The first gap of a non-separable two-dimensional optical lattice, without searching the zone

An atom in the infinite continuum has H = −(∂x² + 2∂y²) + V, of period 2π in each coordinate, with

V = −0.6 C₁ − 0.5 C₂ − 0.1 C₃ − 0.2 C₄ + 0.1 C₅
C₁ = cos x
C₂ = cos y
C₃ = cos 2x
C₄ = cos x cos y
C₅ = cos 2y

All quantities are dimensionless, and Eₙ(k) is the nth Bloch level. Bound Δ = min E₂(k) − max E₁(k).

Bounds are rounded outwards (lower ones down, upper ones up). Percentages and bounds on Δ come from the printed numbers.

First compare with separable potentials. For factors in [−1, 1], a product falls short of 1 by at most the sum of their shortfalls, and is at most the mean of their squares. Both bounds are exact at the origin:

−1 + cos x + cos y ≤ C₄ ≤ 1/2 + (1/4) cos 2x + (1/4) cos 2y
V ≥ V₋ = −0.1 − 0.6 cos x − 0.15 cos 2x − 0.5 cos y + 0.05 cos 2y
V ≤ V₊ = 0.2 − 0.8 cos x − 0.1 cos 2x − 0.7 cos y + 0.1 cos 2y

Their bands are sums of one-dimensional bands, whose edges are periodic or antiperiodic levels. Leaving out the constants:

axis | V₋: band 1 starts above | V₋: band 2 starts above | V₊: band 1 ends below
x | −0.176 | 0.518 | −0.233
y | −0.060 | 0.729 | 0.130

So E₁ ≤ 0.2 − 0.233 + 0.13 = 0.097 and, exciting along x, E₂ ≥ −0.1 + 0.518 − 0.06 = 0.358. That proves Δ ≥ 0.261.

Next put walls at x, y = ±π. Every Bloch state is allowed by free (Neumann) walls, and every state within hard (Dirichlet) walls obeys any Bloch condition. So at all k, E₂ is at least the second free level N₂, and E₁ at most the first hard level D₁. The box's states separate by parity. Term by term V ≥ −(0.6×1 + 0.5×1 + 0.1×1 + 0.2×1 + 0.1×1) = −1.5, and subdividing the cell proves V ≥ v = −1.31.

The factor cosⁿ(x/2) vanishes on the walls, and has ⟨−∂x²⟩ = n²/(8n − 4) and ⟨cos hx⟩ = n!²/[(n − h)!(n + h)!]. The product with n = 2 and 1 has kinetic energy 1/3 + 1/2, and ⟨C₁⟩ = 2/3, ⟨C₂⟩ = 1/2, ⟨C₃⟩ = 1/6, ⟨C₄⟩ = 1/3 and ⟨C₅⟩ = 0. So D₁ ≤ 0.100.

N₂ is the least of the second all-even free level and the other parities' lowest ones. To see how one is bounded, take the lowest that is odd only in x.

function | kinetic energy t | mean square
f₁ = sin(x/2) | 0.25 | 1/2
f₂ = sin(3x/2) | 2.25 | 1/2
f₃ = sin(x/2) cos y | 2.25 | 1/4
f₄ = sin(3x/2) cos y | 4.25 | 1/4
f₅ = sin(5x/2) | 6.25 | 1/2
f₆ = sin(5x/2) cos y | 8.25 | 1/4
f₇ = sin(x/2) cos 2y | 8.25 | 1/4
f₈ = sin(3x/2) cos 2y | 10.25 | 1/4
f₉ = sin(x/2) cos 3y | 18.25 | 1/4

C₁f₁ = −(1/2) f₁ + (1/2) f₂
C₂f₁ = f₃
C₃f₁ = −(1/2) f₂ + (1/2) f₅
C₄f₁ = −(1/2) f₃ + (1/2) f₄
C₅f₁ = f₇
Vf₁ = 0.3 f₁ − 0.25 f₂ − 0.4 f₃ − 0.1 f₄ − 0.05 f₅ + 0.1 f₇
C₁f₃ = −(1/2) f₃ + (1/2) f₄
C₂f₃ = (1/2) f₁ + (1/2) f₇
C₃f₃ = −(1/2) f₄ + (1/2) f₆
C₄f₃ = −(1/4) f₁ + (1/4) f₂ − (1/4) f₇ + (1/4) f₈
C₅f₃ = (1/2) f₃ + (1/2) f₉
Vf₃ = −0.2 f₁ − 0.05 f₂ + 0.35 f₃ − 0.25 f₄ − 0.05 f₆ − 0.2 f₇ − 0.05 f₈ + 0.05 f₉

Orthogonal to f₁ and f₃, H ≥ t + v ≥ 2.25 − 1.31 = 0.94. So E = 0.38 is a lower bound if the Schur complement of H − E on f₁ and f₃ is nonnegative. Each other function lowers that by at most the product of its couplings over t + v − E, which leaves 1/2 × [[a, b], [b, c]], with
a = 0.17 − 0.0625/0.56 − 0.005/2.56 − 0.0025/4.56 − 0.005/6.56 ≥ 0.055
c = 1.11 − 0.0025/0.56 − 0.03125/2.56 − 0.02125/6.56 − 0.00125/8.56 − 0.00125/16.56 ≥ 1.089
|b| = |−0.2 − 0.0125/0.56 − 0.0125/2.56 + 0.01/6.56| ≤ 0.226
As a > 0 and ac ≥ b², this level is at least 0.38. That is above the 0.358 from V₋.

In large bases of sines and cosines, Ritz's method and a Schur complement, with V ≥ −1.31 on the omitted functions, give:

walls | first function | its energy | lowest level | second level
free | 1 | 0 | [−0.256, −0.255] | [1.040, 1.041]
free | sin(y/2) | 0.75 | [0.594, 0.595] | –
free | sin(x/2) | 0.55 | [0.46606, 0.46607] | –
free | sin(x/2) sin(y/2) | 1.25 | [1.207, 1.208] | –
hard | cos(x/2) cos(y/2) | 0.15 | [0.06544, 0.06545] | –

So N₂ ≥ 0.46606, from the sin(x/2) level, D₁ ≤ 0.06545, and Δ ≥ 0.40061. Conversely, E₂ ≤ 0.46607 at k = (1/2, 0) and E₁ ≥ 0.06544 at (1/2, 1/2), so Δ ≤ 0.40063. Reflected in the walls, a box's states are Bloch states, and here the walls lose nothing within the precision. Smaller bases, with at least one function for each level, fall short of that upper bound on Δ as follows.

kinetic energy up to | free functions | N₂ ≥ | D₁ ≤ | Δ ≥ | relative shortfall | time
1 | 5 | 0.01 | 0.16 | −0.15 | 137% | 10 ms
2.5 | 9 | 0.462 | 0.151 | 0.311 | 22% | 19 ms
5 | 16 | 0.4655 | 0.0690 | 0.3965 | 1.0% | 6 ms
10 | 28 | 0.46606 | 0.06558 | 0.40048 | 0.037% | 6 ms
20 | 51 | 0.46606 | 0.06545 | 0.40061 | 0.0050% | 12 ms

Moving one pair of walls to 0 and 2π gives N₂ ≥ −0.197 and D₁ ≤ 0.788 for x; N₂ ≥ 0.013 and D₁ ≤ 0.674 for y. Each of these fails to separate the bands.